Two-electron density-matrix bounds for H₂SiF with Si–F at 3.3 Å, (7e, 7o)

The model geometry is Cs, with these bond lengths in Å: Si–F 1.63; each Si–H 1.50. Angles: H1–Si–H2 111°, H1–Si–F 108°. From there Si–F is set to 3.3 Å, the pieces moving rigidly. H is the Coulomb Hamiltonian of 7 electrons in the 7 natural orbitals of a ²A′ CASSCF/cc-pVDZ solution, with 9 inner orbitals (7 a′, 2 a″) kept full. This finite model is defined by its integrals in double precision, and its lower bounds say nothing about the continuum.

Orbitals (Cs labels; main atomic weights):
1 (a′): σ(Si–H); H 1s 50%, Si 3s 34%
2 (a″): σ(Si–H); H 1s 58%, Si 3p 40%
3 (a′): on Si; Si 3p 50%, Si 3s 46%
4 (a′): F 2p
5 (a′): Si 3p
6 (a′): σ*(Si–H); H 1s 44%, Si 3p 31%
7 (a″): σ*(Si–H); Si 3p 57%, H 1s 40%

The determinant Φ with occupations |2221000⟩ and unpaired spins up lies at −389.3813 hartree. E is H's lowest doublet eigenvalue, in millihartree (mEh) from there, and −E will be called the correlation energy. How closely does each positivity condition bound E, and what does it forbid?

Energy bounds are rounded outwards (lower ones down, upper ones up). The gaps and percentages that follow come from the printed numbers, and are rounded down where marked ≥.

⟨H⟩ is linear in the one- and two-electron density matrices (the moments), so its minimum under conditions that every state obeys is a lower bound, here certified in interval arithmetic. The minimizing moments are called the optimum. With annihilators a, occupations n = a†a and their total N, ⟨B†B⟩ ≥ 0 for any linear combination B of monomials aa (D), a†a† (Q) or a†a (G). For aaa (T1) or a†aa (T2), the three-electron terms cancel in ⟨B†B + BB†⟩ ≥ 0. With S_z = S = 1/2, the sum rules are ⟨X(N↑ − 4)⟩ = ⟨X(N↓ − 3)⟩ = ⟨XS₊⟩ = 0 for X = 1 or a†a. They fix 6 ↑↑, 12 ↑↓ and 3 ↓↓ electron pairs, and 3, 12 and 6 hole pairs. The 923 distinct moments fill blocks of these sizes.
operators | A′ | A″
D, Q, ΔS_z = 0 | 29 | 20
D, Q, ΔS_z = ±1 | 11 | 10
G, ΔS_z = 0 | 58 | 40
G, ΔS_z = ±1 | 29 | 20
T1, ΔS_z = ±1/2 | 75 | 72
T1, ΔS_z = ±3/2 | 15 | 20
T2, ΔS_z = ±1/2 | 260 | 230
T2, ΔS_z = ±3/2 | 75 | 72

H couples Φ by V = 89 mEh to a function with occupations |2201200⟩ that lies Δ = 374 above it, so those two alone reach about Δ/2 − √(V² + Δ²/4) = −20. Full CI (404 ²A′ functions) gives a state Ψ with the leading weights |2221000⟩ 0.929, |2201200⟩ 0.044, |1121011⟩ 0.0066, |2021020⟩ 0.0037, |0221020⟩ 0.0031, |2021002⟩ 0.0030 and occupations 1.983, 1.976, 1.899, 1.000, 0.095, 0.026, 0.020. Ψ proves E ≤ −51.2704 and is numerically exact, so a lower bound's gap to that is its own slack. Among cheaper upper bounds, CISD (89 functions) gives −49.2, CISDT (239 functions) gives −49.43 and CISDTQ (361 functions) gives −51.2549, with excitations counted by orbital occupations.

In the ladder, Pauli caps each spin orbital at one electron. An eigenvalue is the least value of a condition's mean square over B with coefficients of norm 1, and the last column has those below −10⁻⁵ of the next two conditions, at each optimum.
conditions | E ≥ | gap | gap over −E | seconds | eigenvalues
D | −2316 | 2264.7296 | 4417% | 0.4 | Q −2.5, G −8.9
D+Pauli | −1608 | 1556.7296 | 3036% | 0.4 | Q −1.0, G −3.4
DQ | −103.0 | 51.7296 | 101% | 0.4 | G −0.27, T1 −0.12
DG | −62.29 | 11.0196 | 21% | 0.6 | Q −0.033, T1 −0.029
DQG | −56.44 | 5.1696 | 10% | 0.6 | T1 −0.0072, T2 −0.0092
DQG+T1 | −52.376 | 1.1056 | 2.2% | 1.1 | T2 −0.0016
DQG+T2 | −51.2995 | 0.0291 | 0.057% | 7.3 | T1 −0.00001
DQG+T1+T2 | −51.2991 | 0.0287 | 0.056% | 11 | –

D alone lets orbital 4 [F 2p] hold 3.45 electrons, and Pauli closes 31% of the D gap.

The D+Pauli optimum violates Q, for example on orbital 4 [F 2p]. For B = a†₄↑a†₄↓, B†B = (1−n₄↑)(1−n₄↓) = 1 − n₄↑ − n₄↓ + n₄↑n₄↓ has the mean 0.001 in Ψ, but −0.978 in that optimum. In all, Q closes 97% of the D+Pauli gap. Imposing this inequality alone gives E ≥ −1303, or 20% of the gain from Q.

The DQ optimum violates G, for example on orbitals 1, 2 [σ(Si–H)] and 3 [on Si]. Take B₁ = a†₂↓a₁↓ and B₂ = a†₂↓a₃↓.
rounded mean of | Ψ | DQ
B₁†B₁ = n₁↓(1−n₂↓) = n₁↓ − n₁↓n₂↓ | 0.012 | 0.006
B₂†B₂ = (1−n₂↓)n₃↓ = n₃↓ − n₂↓n₃↓ | 0.011 | 0.001
B₁†B₂ = (1 − n₂↓)a†₁↓a₃↓ | 0.000 | 0.039
In the last column the cross term's size exceeds the Cauchy–Schwarz limit √(0.006×0.001) = 0.002. For B = B₁ − B₂, ⟨B†B⟩ = 0.006 + 0.001 − 2×0.039 = −0.071, against 0.023 in Ψ. In all, G closes 90% of the DQ gap. Imposing this 2×2 block alone gives E ≥ −102.6, or 0.9% of the gain from G. All of G on these 3 orbitals gives E ≥ −99.5, or 7.5% of that gain.

Q closes 53% of the DG gap. Its eigenvalue −0.033 at that optimum belongs to B = 0.64 a†₃↑a†₃↓ + 0.52 a†₁↑a†₁↓ + 0.49 a†₂↑a†₂↓ + 0.18 a†₅↑a†₅↓ + …

The DQG optimum violates T1, for example on orbitals 1, 2 [σ(Si–H)] and 6 [σ*(Si–H)]. For B = a₆↑a₂↑a₁↑ (braces are anticommutators), {B†, B} = n₁↑n₂↑n₆↑ + (1−n₁↑)(1−n₂↑)(1−n₆↑) = 1 − n₁↑ − n₂↑ − n₆↑ + n₁↑n₂↑ + n₁↑n₆↑ + n₂↑n₆↑ has the mean 0.0009 in Ψ, but −0.0017 in that optimum. In all, T1 closes 79% of the DQG gap. Imposing this inequality alone gives E ≥ −56.38, or 1.5% of the gain from T1. All of T1 on these 3 orbitals gives E ≥ −56.31, or 3.2% of that gain.

The DQG optimum violates T2, for example on orbitals 2 [σ(Si–H)], 5 [Si 3p] and 7 [σ*(Si–H)]. Take B₁ = a†₇↑a₅↓a₂↑ and B₂ = a†₅↑a₇↓a₂↑.
rounded mean of | Ψ | DQG
{B₁†, B₁} = n₂↑n₅↓(1−n₇↑) + (1−n₂↑)(1−n₅↓)n₇↑ = n₇↑ + n₂↑n₅↓ − n₂↑n₇↑ − n₅↓n₇↑ | 0.051 | 0.053
{B₂†, B₂} = n₂↑(1−n₅↑)n₇↓ + (1−n₂↑)n₅↑(1−n₇↓) | 0.004 | −0.001
{B₁†, B₂} = −[n₂↑ + (1−n₂↑)]a†₅↑a†₅↓a₇↓a₇↑ = −a†₅↑a†₅↓a₇↓a₇↑ | −0.008 | −0.014
The last column's −0.001 for B₂ is already impossible, and the cross term makes it worse. For B = B₁ + 3B₂, ⟨B†B + BB†⟩ = 0.053 − 9×0.001 − 6×0.014 = −0.040, against 0.039 in Ψ. In all, T2 closes 99.4% of the DQG gap. Imposing this 2×2 block alone gives E ≥ −56.41, or 0.6% of the gain from T2. All of T2 on these 3 orbitals gives E ≥ −56.27, or 3.3% of that gain.

The DQG+T1 optimum violates T2, for example on orbitals 6, 7 [σ*(Si–H)]. For B = a†₇↓a₇↑a₆↑, {B†, B} = n₆↑n₇↑(1−n₇↓) + (1−n₆↑)(1−n₇↑)n₇↓ = n₇↓ + n₆↑n₇↑ − n₆↑n₇↓ − n₇↑n₇↓ has the mean 0.0003 in Ψ, but −0.0003 in that optimum. In all, T2 closes 97% of the DQG+T1 gap. Imposing this inequality alone gives E ≥ −52.370, or 0.6% of the gain from T2. All of T2 on these 2 orbitals gives E ≥ −52.362, or 1.3% of that gain.

The optima's moments, here and above, are uncertified. In this selection, n with no arrow counts both spins, and S is an orbital's spin.
rounded mean of | Ψ | DQG+T1+T2 | DQG+T1 | DQG | DQ
n₁ | 1.983 | 1.983 | 1.983 | 1.977 | 1.912
n₂ | 1.976 | 1.976 | 1.974 | 1.974 | 1.908
n₃ | 1.899 | 1.899 | 1.895 | 1.884 | 1.711
n₄ | 1.000 | 1.000 | 1.000 | 1.001 | 1.007
n₅ | 0.095 | 0.096 | 0.100 | 0.112 | 0.313
n₆ | 0.026 | 0.026 | 0.027 | 0.027 | 0.085
n₇ | 0.020 | 0.020 | 0.021 | 0.025 | 0.063
a†₅↑a†₅↓a₃↓a₃↑ | −0.207 | −0.207 | −0.207 | −0.209 | −0.210
a†₆↑a†₆↓a₂↓a₂↑ | −0.062 | −0.062 | −0.062 | −0.063 | −0.113
a†₆↑a†₆↓a₁↓a₁↑ | −0.057 | −0.057 | −0.061 | −0.075 | −0.106
S₆·S₇ | −0.007 | −0.007 | −0.006 | −0.004 | 0.000
S₁·S₂ | −0.005 | −0.005 | −0.005 | −0.003 | −0.002

So −51.2991 ≤ E ≤ −51.2704. CISD provably holds at least 49.2/56.44 ≥ 87.1% of the correlation energy by DQG, and 49.2/51.2991 ≥ 95.9% by DQG+T1+T2.